Relaxation rate of a birth–death process with mate-limited reproduction

A count n = 0, 1, 2, … rises by one at rate b(n) = 40/(n + 2) + 3n²/(n + 1) (self-repressed production + mate-limited reproduction) and falls by one at rate d(n) = 4n + 0.02n(n − 1)(n − 2) (decay + three-body loss). Bound the generator's gap Δ, with no cut-off on n.

Bounds are rounded outwards (lower ones down, upper ones up), and the constant B in Hardy's inequality is rounded up. Percentages come from the printed bounds.

For any observable f, the differences f(n+1) − f(n) decay under a tridiagonal matrix whose row n is −d(n), a(n) = b(n) + d(n+1), −b(n+1). Constants drop out, so its lowest level is Δ. A positive trial vector with successive ratios v(n) gives Chen's Barta-type bound Δ ≥ inf κ(n), κ = a(n) − d(n)/v(n−1) − b(n+1)v(n).
With v = 1, κ = (3n⁵ + 15n⁴ + 65n³ + 285n² + 2682n + 2750)/[50(n + 2)(n + 1)(n + 3)], and runs 55/6, 29/6, 3.37, 2.84, 2.77, 209/70, 3.41, …. Its least value is at n = 4, so Δ ≥ 2.77.

From π(n+1)/π(n) = b(n)/d(n+1), the equilibrium π runs 0.0181, 0.0907, 0.1681, 0.1942, 0.1738, 0.1334, 0.0920, 0.0584, 0.0344, 0.0189, 0.0097, 0.0047, 0.0021, …, with median 4. Hardy's inequality gives Δ ≥ 1/(4B), where B is the largest product of a tail's probability and the resistance Σ1/(πb) between it and the median. From the unrounded π, the largest on each side are 0.277 × 0.774 for n ≤ 2 and 0.222 × 0.765 for n ≥ 6. So Δ ≥ 1/(4 × 0.215) ≥ 1.16.

To force κ ≥ x, take p(n) = b(n+1)v(n) from the pivots p(n) = a(n) − x − b(n)d(n)/p(n−1). Long values of b, d and a are shown to five digits, but used unrounded:
n | b | d | a | p at x = 3.52, rounded down | at 3.53, up
0 | 20 | 0 | 24 | 20.48 | 20.47
1 | 89/6 | 4 | 137/6 | 16.416 | 16.405
2 | 14 | 8 | 26.12 | 15.777 | 15.763
3 | 14.75 | 12.12 | 31.23 | 16.378 | 16.359
4 | 244/15 | 16.48 | 562/15 | 17.578 | 17.55
5 | 255/14 | 21.2 | 3123/70 | 19.126 | 19.082
6 | 143/7 | 26.4 | 1842/35 | 20.91 | 20.836
7 | 1643/72 | 32.2 | 61.539 | 22.879 | 22.745
8 | 76/3 | 38.72 | 5356/75 | 25.019 | 24.758
9 | 3073/110 | 46.08 | 9057/110 | 27.363 | 26.811
10 | 1010/33 | 54.4 | 94.406 | 30.038 | 28.776
11 | 1733/52 | 63.8 | 107.73 | 33.421 | 30.307
12 | 3284/91 | 74.4 | 122.41 | 38.55 | 30.287
13 | 1633/42 | 86.32 | 138.56 | 47.979 | 24.218
14 | 41.7 | 99.68 | 156.3 | – | −18.864
As p(13) ≥ b(14), continue with v = 1. Then κ(14 + j) − 3.52 ≥ (3j⁵ + 225j⁴ + 6609j³ + 94527j² + 654770j + 1746150)/[50(j + 16)(j + 15)(j + 17)] ≥ 0, so Δ ≥ 3.52. The pivot −18.864 shows that a finite block has a level at or below 3.53, so Δ ≤ 3.53.

The same two tests, with x optimized:
pivots kept | tail v | Δ ≥ | Δ ≤ | width over the best upper bound | seconds
3 | 1 | 2.77 | 11.0 | 233% | 0.1
5 | 51/50 | 2.99 | 6.45 | 98% | 0.1
8 | 1 | 3.32 | 4.21 | 25% | 0.1
11 | 1 | 3.492 | 3.64 | 4.2% | 0.1
14 | 1 | 3.5238 | 3.5342 | 0.29% | 0.1
16 | 1 | 3.52573 | 3.5270 | 0.036% | 0.1
19 | 1 | 3.52594 | 3.52598 | 0.0011% | 0.1

So 3.52594 ≤ Δ ≤ 3.52598, a width of 0.0011% of the upper bound. Hardy reaches 33% of that bound, and v = 1 reaches 79%. The test function n has ⟨b⟩/Var n ≈ 17.38/4.863, about 1.01 times that bound (uncertified).